The lowest band of a two-dimensional electron in a reversing magnetic field

H = −∂²/∂x² + (−i∂/∂y − A(x))² acts in the continuum plane. The field B = A′ is 1 for x < 0, 2 for 0 < x < 1, −2 for 1 < x < 1.5 and 1 for x > 1.5, and A(0) = 0. Enclose E, the bottom of the spectrum.

Bounds are rounded outwards (lower ones down, upper ones up), and the least values of G and the parabolas' minima are rounded down. Gaps come from the printed numbers.

Here A = x, 2x, −2x + 4 and x − 0.5 in turn. For ψ = e^(iky)f(x), the potential for f is (A − k)², with lowest level E(k). The commutator of the two velocities gives H ≥ B ≥ −2. Keeping some kinetic energy, H ≥ −0.64∂²/∂x² + 0.6B, a potential with steps 0.6, 1.2, −1.2 and 0.6 whose spectrum starts above 0.472.

From above, take f = 9 + 16x − 4x² on −0.5 < x < 4.5, and 0 elsewhere.
x | ∫f² | ∫f′² | ∫Af² | ∫A²f²
−0.5 to 0 | 214/15 | 488/3 | −221/120 | 79/210
0 to 1 | 3863/15 | 448/3 | 4787/15 | 49036/105
1 to 1.5 | 3859/15 | 56/3 | 1521/4 | 12248/21
1.5 to 4.5 | 5688/5 | 336 | 11412/5 | 176976/35
The best k is ⟨A⟩ ≈ 1.78797, with energy 0.4000 + 3.6642 − 3.1968, so E ≤ 0.868.

At k = 1.6, for any continuous F, expanding ∫(f′ + Ff)² ≥ 0 bounds E(k) by the least of G = F′ − F² + (A − 1.6)².
x | F | G | least
below 0 | −1.68 + 0.9x | 0.6376 − 0.176x + 0.19x² | 0.637
0 to 0.25 | −1.68 + 1.28x | 1.0176 − 2.0992x + 2.3616x² | 0.640
0.25 to 0.5 | −1.69 + 1.32x | 1.0239 − 1.9384x + 2.2576x² | 0.607
0.5 to 0.75 | −1.69 + 1.32x | 1.0239 − 1.9384x + 2.2576x² | 0.619
0.75 to 1 | −1.51 + 1.08x | 1.3599 − 3.1384x + 2.8336x² | 0.600
1 to 1.25 | −1.15 + 0.72x | 5.1575 − 7.944x + 3.4816x² | 0.626
1.25 to 1.5 | −1.1 + 0.68x | 5.23 − 8.104x + 3.5376x² | 0.627
1.5 to 1.75 | −0.8 + 0.48x | 4.25 − 3.432x + 0.7696x² | 0.600
1.75 to 2 | −1.08 + 0.64x | 3.8836 − 2.8176x + 0.5904x² | 0.610
2 to 2.25 | −1.24 + 0.72x | 3.5924 − 2.4144x + 0.4816x² | 0.598
2.25 to 2.5 | −1.33 + 0.76x | 3.4011 − 2.1784x + 0.4224x² | 0.595
2.5 to 2.75 | −1.33 + 0.76x | 3.4011 − 2.1784x + 0.4224x² | 0.592
2.75 to 3 | −1.33 + 0.76x | 3.4011 − 2.1784x + 0.4224x² | 0.604
above 3 | −1.75 + 0.9x | 2.2475 − 1.05x + 0.19x² | 0.807
So E(1.6) ≥ 0.592, against an uncertified estimate of 0.698.

Outside −2.5 ≤ k ≤ 4.5, |A − k| ≥ 2.5 for 0 ≤ x ≤ 1.5. Any zero of A − k then has 2.5 magnetic lengths of uniform field on each side. Cut out with Neumann ends, that oscillator starts above 0.98|B|, and the potential is higher everywhere else, so E(k) ≥ 0.98. In between, E(k) − k² is a minimum of functions linear in k, so it's concave and lies above its chords. Fine step potentials bound E(k) at each node:
k | E(k) ≥ | parabola below E back to the last node (rounded) | its minimum
−2.5 | 1.000 | – | –
−1.6 | 1.009 | k² + 4.1100k + 5.0250 | 0.801 at −2.06
−0.7 | 1.108 | k² + 2.4100k + 2.3050 | 0.852 at −1.21
0.2 | 1.287 | k² + 0.6989k + 1.1072 | 0.985 at −0.35
1 | 0.869 | k² − 1.7225k + 1.5915 | 0.849 at 0.86
1.4 | 0.710 | k² − 2.7975k + 2.6665 | 0.709 at 1.40
1.5 | 0.698 | k² − 3.0200k + 2.9780 | 0.698 at 1.5
1.61 | 0.698 | k² − 3.1100k + 3.1130 | 0.694 at 1.56
1.8 | 0.724 | k² − 3.2732k + 3.3757 | 0.697 at 1.64
2.1 | 0.815 | k² − 3.5967k + 3.9580 | 0.724 at 1.8
2.7 | 0.967 | k² − 4.5467k + 5.9530 | 0.784 at 2.27
3.6 | 0.999 | k² − 6.2644k + 10.5910 | 0.780 at 3.13
4.5 | 0.999 | k² − 8.1000k + 17.1990 | 0.796 at 4.05
The weakest stretch, 1.5 to 1.61, gives E ≥ 0.694.

Finite elements at k = 1.56 give E ≤ 0.696897. Adding nodes where the bound is weakest, with each E(k) bounded to five places:
nodes | weakest k | lower | gap/max abs(B) | seconds
2 | 1.00 | −12 | 6.3 | 0.8
4 | −0.73 | −2.2 | 1.4 | 1
7 | −1.63 | 0.24 | 0.23 | 2
11 | 1.61 | 0.6874 | 0.0047 | 3
16 | 1.56 | 0.696816 | 4.1e-5 | 4
With 16 nodes, the parabolas stay above the unrounded upper bound outside [1.5, 1.61], so any minimizing k lies there.

At k = 1.56, ⟨x⟩ ≈ 1.68, ⟨(A − k)²⟩ ≈ 0.291 and E″ ≈ 1.1, and the regions hold 0.0128, 0.1908, 0.2129 and 0.5835 of the state (uncertified). The band dips at least 0.303 below the bulk Landau level 1.